The first electron miniband of a nonpolar ZnO/MgZnO superlattice with five layers in 8.8 nm

At zero in-plane momentum, an electron's envelope u(z) has H = −(d/dz) p (d/dz) + V, with p = (38.1/m) meV nm² for a relative mass m. These model layers repeat without end:

layer | material | d (nm) | V (meV) | m
1 | Mg0.3Zn0.7O | 0.8 | 420 | 0.3
2 | ZnO | 3.5 | 0 | 0.24
3 | Mg0.3Zn0.7O | 1 | 420 | 0.3
4 | ZnO | 3 | 0 | 0.24
5 | Mg0.1Zn0.9O | 0.5 | 140 | 0.26

Enclose miniband 1 for all Bloch vectors, in meV.

All bounds are rounded outwards (lower ones down, upper ones up). Widths, gaps and percentages come from the printed bounds.

A free (Neumann) cut lets u jump, so it can only lower the levels. A hard (Dirichlet) one forces u = 0, and can only raise them. Neither leaves any dependence on the Bloch vector. Cutting all five interfaces leaves boxes with levels V + p(jπ/d)², from j = 0 if free and j = 1 if hard. Here p ≈ 127.0, 158.8, 127.0, 158.8, 146.54 and pπ²/d² ≈ 1958, 127.9, 1253, 174.1, 5785. Rounded outwards, the free levels start 0, 0 and the hard ones 128, 175.

Cutting through the middles of layers 1 and 3 leaves two wells.

between layers | lowest free levels ≥ | lowest hard levels ≤
1 and 3 | 51.1, 209.0 | 80.3, 322.2
3 and 1 | 60.4 | 85.2

Sorted, these put miniband 1 in [51.1, 80.3] and miniband 2 above 60.4, which doesn't separate them.

Each level is certified by a count. A layer's solution with end values u and w gives ⟨H − E⟩ = a(u² + w²) − 2buw, where q = √(|E − V|/p), a = pq cot qd and b = pq/sin qd (hyperbolic if E < V). Adding these forms gives an exact Schur complement, a cyclic matrix in which neighbouring interfaces couple by −b (the last by +b if u is antiperiodic). So the levels below E number Σ ⌊qd/π⌋, over layers with E > V, plus that matrix's negative pivots (Wittrick–Williams).

By Floquet theory the bottom of miniband 1 is the first periodic level. At E = 55.5, with p and q unrounded in the later columns:

layer | E − V | q | qd | a | b
1 | −364.5 | 1.6941 | 1.355 | 245.81 | 118.87
2 | 55.5 | 0.5913 | 2.069 | −51.12 | 106.88
3 | −364.5 | 1.6941 | 1.694 | 230.19 | 81.84
4 | 55.5 | 0.5913 | 1.774 | −19.32 | 95.83
5 | −84.5 | 0.7594 | 0.380 | 307.03 | 286.15

From the interface before layer 1, the diagonal is 552.84, 194.69, 179.07, 210.87, 287.71 and the corner entry −286.15. These rounded entries have pivots 553, 169, 112, 151, 1.1, of the same signs as the exact ones, so the count is 0 + 0 = 0 and the bottom is above 55.5.

The top of miniband 1 is the first antiperiodic level. At E = 64:

layer | E − V | q | qd | a | b
1 | −356 | 1.6743 | 1.339 | 243.97 | 119.63
2 | 64 | 0.6349 | 2.222 | −76.86 | 126.76
3 | −356 | 1.6743 | 1.674 | 228.12 | 82.62
4 | 64 | 0.6349 | 1.905 | −34.98 | 106.69
5 | −76 | 0.7202 | 0.360 | 305.64 | 286.84

From the interface before layer 1, the diagonal is 549.61, 167.11, 151.26, 193.14, 270.66 and the corner entry 286.84. These rounded entries have pivots 550, 141, 37.4, 10.4, −19.9, of the same signs as the exact ones, so the count is 0 + 1 = 1 and the top is below 64.

Bisecting on the same count gives the levels for each choice of cut:

cut at | bottom ≥ | top ≤ | excess over the last row's width | time
every interface | 0 | 128 | 1433% | –
every barrier | 51.1 | 80.3 | 250% | 0.1 s
middle of layer 1 only | 53.7 | 67.4 | 64% | 34 ms on average
middle of layer 2 only | 55.5 | 70.8 | 83% | –
middle of layer 3 only | 55.2 | 66.2 | 32% | –
middle of layer 4 only | 54.77 | 63.92 | 9.6% | –
middle of layer 5 only | 39.4 | 64.4 | 199% | –
no cut | 55.57 | 63.92 | – | 19 ms

The free cut in layer 1 loses about 1.9 at the bottom. Adding γu² just after it and subtracting γu² just before it changes nothing in the uncut crystal, but makes the bound 55.07 at γ = 26, 55.57 at γ = 53 and 51.39 at γ = 110 meV nm. These γ are chosen from the uncut crystal's edge state, as about half, once and twice its p(du/dz)/u ≈ 52.9 there.

With no cut, the bottom is also at most 55.58 and the top at least 63.91, so the width lies in [8.33, 8.35]. Miniband 2 starts in [70.73, 70.74], so the gap above lies in [6.81, 6.83].